A spin glass with local fields on the diamond lattice, repeating every 16 sites

The infinite diamond lattice has sites (0,0,0), (1,1,1), repeated with periods (2,2,0), (2,0,2) and (0,2,2), with metric R² = x² + y² + z². Spins σ = ±1 have H = −Σ J σσ′ − Σ η σ, with bonds on the pairs at R² = 3. The couplings have periods (4,4,0), (4,0,4) and (0,4,4). A cell's sites are a (0,0,0), b (2,2,0), c (1,1,1), d (3,3,1), e (2,0,2), f (0,2,2), g (4,2,2), h (2,4,2), i (3,1,3), j (1,3,3), k (5,3,3), l (3,5,3), m (2,2,4), n (4,4,4), o (3,3,5), p (5,5,5). Two letters name a bond, which may cross into the next cell. Unless listed, J = 1 and η = 0.

Sample 1: J = −1 on cf, dg, ek, gi, mp; η = 1 on o; η = −2 on n; η = 2 on k.
Sample 2: J = −1 on dg, im, ln; η = −1 on b, g, j, l; η = −2 on a, h, k, p; η = 2 on d, f.
Sample 3: J = −1 on dg; η = −1 on j; η = −2 on h; η = 2 on l.
Sample 4: J = −1 on ai, ek; η = −1 on m, o; η = 1 on d, e; η = −2 on f; η = 2 on p.

Bound each sample's ground-state energy per cell, E₀, over all configurations of the infinite lattice.

Per cell, E = −S + 2W, where S is the sum of the strengths |J| and |η|, and W is that sum over the broken (positive) terms. A loop with a negative product of J, or a path [a…b] with a negative product of J and its two end fields, must break one of these terms. If such loops and paths are weighted so that those through each term add to at most its strength, their total weight is at most W. Those tried here repeat no letter, paths have at most 6 terms, and loops must close in the infinite lattice.

Sample 1 has S = 37. Its shortest candidates have 3 terms ([kn], [no]), and the best weights give W ≥ 2. Breaking kn, no in every cell would pay for these, but gives [keo] no break. Allowing up to 4, 5, 6 terms (3, 6, 28 candidates) gives 2, 5/2, 6.
The certificate puts weight 1 on [kn], [no], acbkgi, bdgpnl, ceimjf, flhpmo. So E₀ ≥ −37 + 2·6 = −25.
Setting σ = +1 only on g, k breaks bk, cf, gp, kn, mp, o (a single letter is a field), so W = 6 and E₀ = −25. The shortest loops and paths proved 33% of W. A ground state can break terms with spare strength only at zero density, and here these are ad, aj, dh, ek, eo, hj, k.

Sample 2 has S = 48. Its shortest candidates have 3 terms ([ad], [bd], [dh], [fj], [fl]), and the best weights give W ≥ 4. Breaking fj, fl, d in every cell would pay for these, but gives [acf] no break. Allowing up to 4, 5 terms (22, 70 candidates) gives 6, 7.
The certificate puts weight 1 on [ad], [bd], [fj], [flh], [gdh], [lnp], [aimp]. So E₀ ≥ −48 + 2·7 = −34.
Setting σ = +1 only on d breaks ad, bd, dh, im, ln, f, so W = 7 and E₀ = −34. The shortest loops and paths proved 57% of W. Strength is spare on ac, aj, bc, bk, bl, ce, cf, ei, ek, eo, fo, gi, gk, gp, hj, hp, jm, kn, mo, no, k.

Sample 3 has S = 37. Its shortest candidate has 3 terms ([hl]), and the best weights give W ≥ 1. Breaking hl in every cell would pay for it, but gives [jfl] no break. Allowing up to 4, 5, 6 terms (3, 6, 24 candidates) gives 2, 2, 3.
The certificate puts weight 1 on [hl], [jfl], bceigd. So E₀ ≥ −37 + 2·3 = −31.
Setting σ = −1 on the whole cell breaks dg, l, so W = 3 and E₀ = −31. The shortest loops and paths proved 33% of W. Strength is spare on ac, ad, ai, aj, bk, bl, cf, dh, ek, eo, fo, gk, gp, hj, hp, im, jm, kn, ln, mo, mp, no, np, h.

Sample 4 has S = 40. Its shortest candidates have 3 terms ([eo], [mp]), and the best weights give W ≥ 2. Breaking eo, mp in every cell would pay for these, but gives [eim] no break. Allowing up to 4, 5, 6 terms (8, 35, 91 candidates) gives 3, 4, 6.
The certificate puts weight 1 on [eo], [mp], [dblf], [fonp], acekgd, aigphj. So E₀ ≥ −40 + 2·6 = −28.
Setting σ = +1 on the whole cell breaks ai, ek, f, m, o, so W = 6 and E₀ = −28. The shortest loops and paths proved 33% of W. Strength is spare on bc, bk, cf, dh, ei, fj, hl, im, jm, kn, ln, mo.

All this took 0.2 s, with the cell's loops and paths already listed.